Two electrons in a lattice of three wells, in one dimension

Two electrons (ħ = m = 1) move in the continuum between hard walls at x = ±3, in the potential v(x) = −2 cos(πx). They have the softened Coulomb repulsion w(r) = 1/√(r² + 0.0625). E is the lowest singlet, and E′ the lowest triplet.

Bounds, including those on w, one-electron levels and Onsager's cost, are rounded outwards (lower ones down, upper ones up). Gaps come from the printed numbers.

The lowest one-electron levels are:
orbital | free wavenumber | energy to first order in v | certified at least
1 | (1/6)π | 0.137 + 0 | −0.281
2 | (1/3)π | 0.548 + 0 | −0.031
3 | (1/2)π | 1.234 − 1.000 | 0.142
4 | (2/3)π | 2.193 + 0 | 2.562
5 | (5/6)π | 3.427 + 0 | 3.612
Dropping w gives E ≥ −2 × 0.281 = −0.562, and w ≥ w(6) ≥ 0.166 raises that to −0.396.

Onsager: w is positive definite, so the two electrons with countercharges 0.3 and 0.3 at −1.75 and 1.75 have energy ≥ 0, self-terms included. In place of their repulsion, v gains 0.3w(|x + 1.75|) + 0.3w(|x − 1.75|), at a cost of ½(2 + 0.3² + 0.3²)w(0) + 0.09w(3.5) ≤ 4.386. The new levels give E ≥ 2 × 0.167 − 4.386 = −4.052, worse than dropping w.

A preliminary trial state gives E ≤ 0.08. Bazley's inequality w ≥ P[P(w + c)⁻¹P]⁻¹P − c holds for any projection P and shift c > 0. If P keeps the orbital products with energy under the cutoff 0.08 + c, all others stay at or above 0.08, and a finite matrix gives the bound. For the orbitals (1,1) alone, ⟨w⟩ ≈ 1.404 would become 1/0.2400 − 3 ≈ 1.167 at c = 3. The cutoff 3.08 keeps nine singlets and gives 0.078. The final trial state's main configurations in the first eight orbitals have these uncertified weights.
orbitals | energy | in that matrix's lowest state | in the final trial state
(1,1) | −2 × 0.281 = −0.562 | 0.4385 | 0.4341
(2,2) | −2 × 0.031 = −0.062 | 0.2865 | 0.2889
(1,3) | −0.281 + 0.142 = −0.139 | 0.2741 | 0.2758
(3,3) | 2 × 0.142 = 0.284 | 0.0007 | 0.0007
(1,5) | −0.281 + 3.612 = 3.331 | left out | 0.0002
(2,4) | −0.031 + 2.562 = 2.531 | 0.0002 | 0.0002
all others | – | under 0.0005 | 0.0001

Rayleigh–Ritz gives upper bounds, and gaps are relative to w's effect, 0.641.
c | cutoff | states | lower | upper | gap | time
3 | 3.08 | 9 | 0.0783 | 0.0810 | 0.42% | 20 ms
10 | 10.08 | 28 | 0.07902 | 0.07917 | 0.023% | 30 ms
30 | 30.08 | 83 | 0.079081 | 0.079093 | 0.0019% | 30 ms
At the fixed cutoff 10.08, c = 0.5 gives 0.078496, c = 5 gives 0.078935, c = 10 gives 0.079029 and c = 11 gives only the omitted states' 10.08 − 11 = −0.92. Altogether 0.079081 ≤ E ≤ 0.079093.

The same method encloses the other state.
state | bound without w | main orbitals and weight | lower | upper | minus E
lowest triplet | −0.312 | (1,2), 88% | 0.0898383 | 0.0898420 | [0.0107453, 0.0107610]

Other repulsions give:
w | E | E′ − E
0.1/√(r² + 0.0625) | [−0.43636, −0.43634] | [0.17031, 0.17034]
0.25/√(r² + 0.0625) | [−0.29705, −0.29702] | [0.09680, 0.09684]
0.5/√(r² + 0.0625) | [−0.13889, −0.13885] | [0.04214, 0.04220]
1.5/√(r² + 0.0625) | [0.25282, 0.25284] | [0.00339, 0.00342]